Bounds on the spin states of two spin-1/2 ions joined by a ligand at 105°

The cluster has four orbitals and six electrons, with model parameters in eV:
- ions A and B: orbital d₁ at ε = −3; U = 6
- ligand L: orbitals x and y at ε = −6; U = 4, J = 1.2
Each atom has Σ εᵢnᵢ + U Σ nᵢ↑nᵢ↓, plus Kanamori's (U − 5J/2)nᵢnⱼ − 2J Sᵢ·Sⱼ + J(c†ᵢ↑c†ᵢ↓cⱼ↓cⱼ↑ + h.c.) for each pair of its orbitals. The hopping −t Σσ (c†ᵢσ cⱼσ + h.c.) has t = 0.79 for A(d₁)–L(x); t = −0.79 for B(d₁)–L(x); t = 0.61 for A(d₁)–L(y) and B(d₁)–L(y).

E(S) is this finite model's lowest energy with total spin S, measured from −18 eV, the rounded minimum without hopping. Which spin is lowest, and how much of the Hilbert space does a proof need?

Bounds are rounded outwards (lower ones down, upper ones up, after a tiny safety margin that can shift even round values). Differences and percentages come from the printed numbers, and those marked ≤ are rounded up.

Write n(s) for an atom with n electrons and spin s. The atomic multiplets used below are
- A and B: 0(0) at 0; 1(1/2) at −3; 2(0) at 0
- L: 2(1) at −11.6; 2(0) at −9.2 and −6.8; 3(1/2) at −12; 4(0) at −12

Sort the states of spin S into classes by the multiplet on each atom, merging classes that differ by a symmetry of the bond pattern. If a state's parts have lengths xₖ, then ⟨H⟩ ≥ Σ fₖxₖ² − 2Σ τₖₗxₖxₗ, where fₖ is class k's atomic energy and τₖₗ, for l < k, is the norm of the hopping between two classes. So this comparison matrix's lowest eigenvalue bounds E(S) from below. The matrix has five classes for S = 0 and three classes for S = 1.

class | A L B | f | τ to earlier rows, S = 0 | τ to earlier rows, S = 1 | x² at the bound, S = 1 | true weight
1 | 1(1/2) 4(0) 1(1/2) | 0 | – | – | 0.841 | 0.843
2 | 2(0) 3(1/2) 1(1/2) | 3 | 1.41 to 1 | 1.41 to 1 | 0.153 | 0.151
3 | 2(0) 4(0) 0(0) | 6 | 1.41 to 2 | no such state | – | –
4 | 2(0) 2(1) 2(0) | 6.4 | no such state | 1.41 to 2 | 0.006 | 0.006
5 | 2(0) 2(0) 2(0) | 8.8 | 1.41 to 2 | no such state | – | –
6 | 2(0) 2(0) 2(0) | 11.2 | 1.41 to 2 | no such state | – | –

With their entries unrounded, the matrices' lowest eigenvalues are at least −0.66652 and −0.60081. Next, keep all states below a cut in f. Alone they give an upper bound. Keeping their coupling to the rest, whose own block is replaced by floors from its comparison matrix, gives a lower bound. For S = 1 the cuts keep 1, 5 and 6 of 6 states. The last row is a verified diagonalization, and the others took 0.05 s in all.

method | E(0) | E(1)
classes by charge alone | ≥ −0.6464 | ≥ −0.6009
classes by multiplet | ≥ −0.6666 | ≥ −0.6009
cut at 1 eV | [−0.667, 0.001] | [−0.601, 0.001]
cut at 6 eV | [−0.5950, −0.5597] | [−0.5983, −0.5597]
cut at 10 eV | [−0.5950, −0.5929] | [−0.5983, −0.5982]
all states | [−0.59500, −0.59499] | [−0.59825, −0.59824]

For S = 1 the multiplet bound misses the last row's upper end by 0.00257 eV, or 0.43% of |E(1)|, which measures the gain from hopping. Making the true state's couplings between classes all negative changes nothing, so the slack comes from its parts not attaining the norms and floors. Finer classes needn't help: for S = 0, splitting the charge classes by multiplet lowers the bound. The ground state is a triplet, and the singlet is 3.24 to 3.26 meV higher. Given its upper bound, the rows down to the cut at 6 eV already exclude the other spin shown. Comparing the bounds by multiplet with each other would wrongly favour S = 0.

With every hopping scaled, the bound by multiplet and a numerical eigenvector give these brackets.

factor | E(0) | E(1) | width/|E(1)|
0.25 | [−0.04157, −0.04116] | [−0.04121, −0.04119] | ≤0.05%
0.5 | [−0.1668, −0.1608] | [−0.16144, −0.16119] | 0.16%
1.5 | [−1.461, −1.215] | [−1.2306, −1.2224] | 0.67%
2 | [−2.466, −1.958] | [−1.979, −1.962] | 0.87%